Order of two Bloch levels at Γ in a rectangular lattice with plane group p2gg

A particle in the infinite continuum has H = −∇² + V, with

V = 0.5 C₁ − 0.5 C₂
C₁ = sin x sin 2y
C₂ = sin 2x sin y

The coordinates are the phases bᵢ·r of the cell's reciprocal basis, so ∇² = ∂x² + 0.75∂y², with energies in units of ħ²b₁²/2m. Reciprocal vectors G = (h, j) have integer entries, and |G|² = h² + 0.75j².

At Bloch vector k = (0, 0), sector A is even under (x, y) → (x + π, −y + π), and odd under (−x + π, y + π). Sector B is odd under (−x + π, y + π) and (x + π, −y + π). Bound their lowest levels, E_A and E_B, and Δ = E_B − E_A.

Bounds are rounded outwards (lower ones down, upper ones up). Percentages and bounds on Δ come from the printed numbers.

Term by term V ≥ −(0.5×1 + 0.5×1) = −1, and subdividing the cell proves V ≥ v = −0.77.

Sector A has symmetrized waves of kinetic energy 0.75, 1.75, 4, …, of which ten are needed.

function | kinetic energy t | mean square
f₁ = sin y | 0.75 | 1/2
f₂ = sin x cos y | 1.75 | 1/4
f₃ = sin 2x | 4 | 1/2
f₄ = cos x sin 2y | 4 | 1/4
f₅ = cos 2x sin y | 4.75 | 1/4
f₆ = sin 3y | 6.75 | 1/2
f₇ = sin 2x cos 2y | 7 | 1/4
f₈ = sin x cos 3y | 7.75 | 1/4
f₉ = cos 2x sin 3y | 10.75 | 1/4
f₁₀ = cos 3x sin 2y | 12 | 1/4

C₁f₁ = (1/2) f₂ − (1/2) f₈
C₂f₁ = (1/2) f₃ − (1/2) f₇
Vf₁ = 0.25 f₂ − 0.25 f₃ + 0.25 f₇ − 0.25 f₈
C₁f₂ = (1/4) f₁ − (1/4) f₅ + (1/4) f₆ − (1/4) f₉
C₂f₂ = (1/4) f₄ − (1/4) f₁₀
Vf₂ = 0.125 f₁ − 0.125 f₄ − 0.125 f₅ + 0.125 f₆ − 0.125 f₉ + 0.125 f₁₀

So f₁ has energy θ = 0.75, and squared couplings (after normalization) w₂ = 0.25²/2 = 0.03125, w₃ = 0.25² = 0.0625, w₇ = 0.25²/2 = 0.03125 and w₈ = 0.25²/2 = 0.03125. Orthogonal to f₁ and f₂, H ≥ t + v ≥ 4 − 0.77 = 3.23. So E = 0.684 is a lower bound if the Schur complement of H − E on f₁ and f₂ is nonnegative. Each other function lowers that by at most the product of its couplings over t + v − E, which leaves 1/2 × [[a, b], [b, c]], with
a = 0.066 − 0.0625/2.546 − 0.03125/5.546 − 0.03125/6.296 ≥ 0.0308
c = 0.533 − 0.0078125/2.546 − 0.0078125/3.296 − 0.015625/5.296 − 0.0078125/9.296 − 0.0078125/10.546 ≥ 0.523
b = 0.125
As a > 0 and ac ≥ b², E_A ≥ 0.684. From above, f₁ + u f₂ has energy (0.75 + 0.25 u + 0.875 u²)/(1 + 0.5 u²), and u = −0.24 gives E_A ≤ 0.720.

Sector B starts at t = 0.75, 1, 1.75, …, of which eleven are needed.

function | t | mean square
g₁ = cos y | 0.75 | 1/2
g₂ = cos x | 1 | 1/2
g₃ = sin x sin y | 1.75 | 1/4
g₄ = cos x cos 2y | 4 | 1/4
g₅ = cos 2x cos y | 4.75 | 1/4
g₆ = cos 3y | 6.75 | 1/2
g₇ = sin 2x sin 2y | 7 | 1/4
g₈ = sin x sin 3y | 7.75 | 1/4
g₉ = cos 3x | 9 | 1/2
g₁₀ = cos 2x cos 3y | 10.75 | 1/4
g₁₁ = cos 3x cos 2y | 12 | 1/4

C₁g₁ = (1/2) g₃ + (1/2) g₈
C₂g₁ = (1/2) g₇
Vg₁ = 0.25 g₃ − 0.25 g₇ + 0.25 g₈
C₁g₃ = (1/4) g₁ − (1/4) g₅ − (1/4) g₆ + (1/4) g₁₀
C₂g₃ = (1/4) g₂ − (1/4) g₄ − (1/4) g₉ + (1/4) g₁₁
Vg₃ = 0.125 g₁ − 0.125 g₂ + 0.125 g₄ − 0.125 g₅ − 0.125 g₆ + 0.125 g₉ + 0.125 g₁₀ − 0.125 g₁₁

Here θ = 0.75, and w₃ = 0.25²/2 = 0.03125, w₇ = 0.25²/2 = 0.03125 and w₈ = 0.25²/2 = 0.03125. Keeping g₁ and g₃, with E = 0.208 below 1 − 0.77:
a = 0.542 − 0.03125/6.022 − 0.03125/6.772 ≥ 0.5321
c = 0.771 − 0.015625/0.022 − 0.0078125/3.022 − 0.0078125/3.772 − 0.015625/5.772 − 0.015625/8.022 − 0.0078125/9.772 − 0.0078125/11.022 ≥ 0.0499
b = 0.125
As a > 0 and ac ≥ b², E_B ≥ 0.208. From above, g₁ + u g₃ has energy (0.75 + 0.25 u + 0.875 u²)/(1 + 0.5 u²), and u = −0.24 gives E_B ≤ 0.720.

So far −0.512 ≤ Δ ≤ 0.036, which leaves the order open. Now let P project on a sector's n functions of least kinetic energy, listed above or not. Ritz's upper bound ignores the rest. Schur's lower bound keeps the couplings to them, but lowers V to −0.77 among them. Aronszajn's lowers W = V + 0.77 ≥ 0 to WP(PWP)⁻¹PW, and also bounds the second level, which Temple's inequality needs.

sector | n | Ritz (upper) | Schur | Aronszajn | Temple | (upper − best lower)/splitting | time
A | 1 | 0.75 | 0.62 | 0.64 | 0.29 | 801% | 2 ms
A | 4 | 0.701 | 0.690 | 0.690 | 0.640 | 80% | 2 ms
A | 9 | 0.69154 | 0.69132 | 0.69132 | 0.68944 | 1.6% | 2 ms
A | 20 | 0.6913401 | 0.6913390 | 0.6913390 | 0.6913189 | 0.0080% | 2 ms
A | 44 | 0.69133905 | 0.69133904 | 0.69133904 | 0.69133904 | 7.3×10⁻⁵% | 3 ms
B | 1 | 0.75 | 0.22 | 0.22 | no bound | 3861% | 2 ms
B | 3 | 0.717 | 0.703 | 0.703 | 0.419 | 102% | 2 ms
B | 7 | 0.7097 | 0.7045 | 0.7045 | 0.5778 | 38% | 2 ms
B | 16 | 0.7050714 | 0.7050661 | 0.7050661 | 0.7046672 | 0.039% | 2 ms
B | 36 | 0.70506630 | 0.70506629 | 0.70506629 | 0.70506624 | 7.3×10⁻⁵% | 3 ms

Hence 0.01372724 ≤ Δ ≤ 0.01372726, and A is lower. Among all the levels at this k (uncertified), E_A is band 2 and E_B is band 3.

First-order perturbation theory gives Δ = 0, missing the splitting. Second order gives 0.75 − 0.03125/1 − 0.0625/3.25 − 0.03125/6.25 − 0.03125/7 ≈ 0.69005 for A, which is provably too low, by about 9.4% of |Δ|. For B it gives 0.75 − 0.03125/1 − 0.03125/6.25 − 0.03125/7 ≈ 0.70929, which is provably too high, by about 31% of |Δ|.

Against E_A ≈ 0.6913390, at n = 9 the Ritz value, 0.6915309, is 0.0001919 too high and the Schur bound, 0.6913254, is 0.0000136 too low. The omitted part of the state has mean kinetic energy 12 and mean potential −0.02 (uncertified), where the bound assumes −0.77. Giving every omitted function the least of their kinetic energies, 10.75, makes the Schur bound 0.6912899, which multiplies its error by 3.6. Using the floor −1 instead makes the Schur bound 0.6913208, which multiplies its error by 1.3.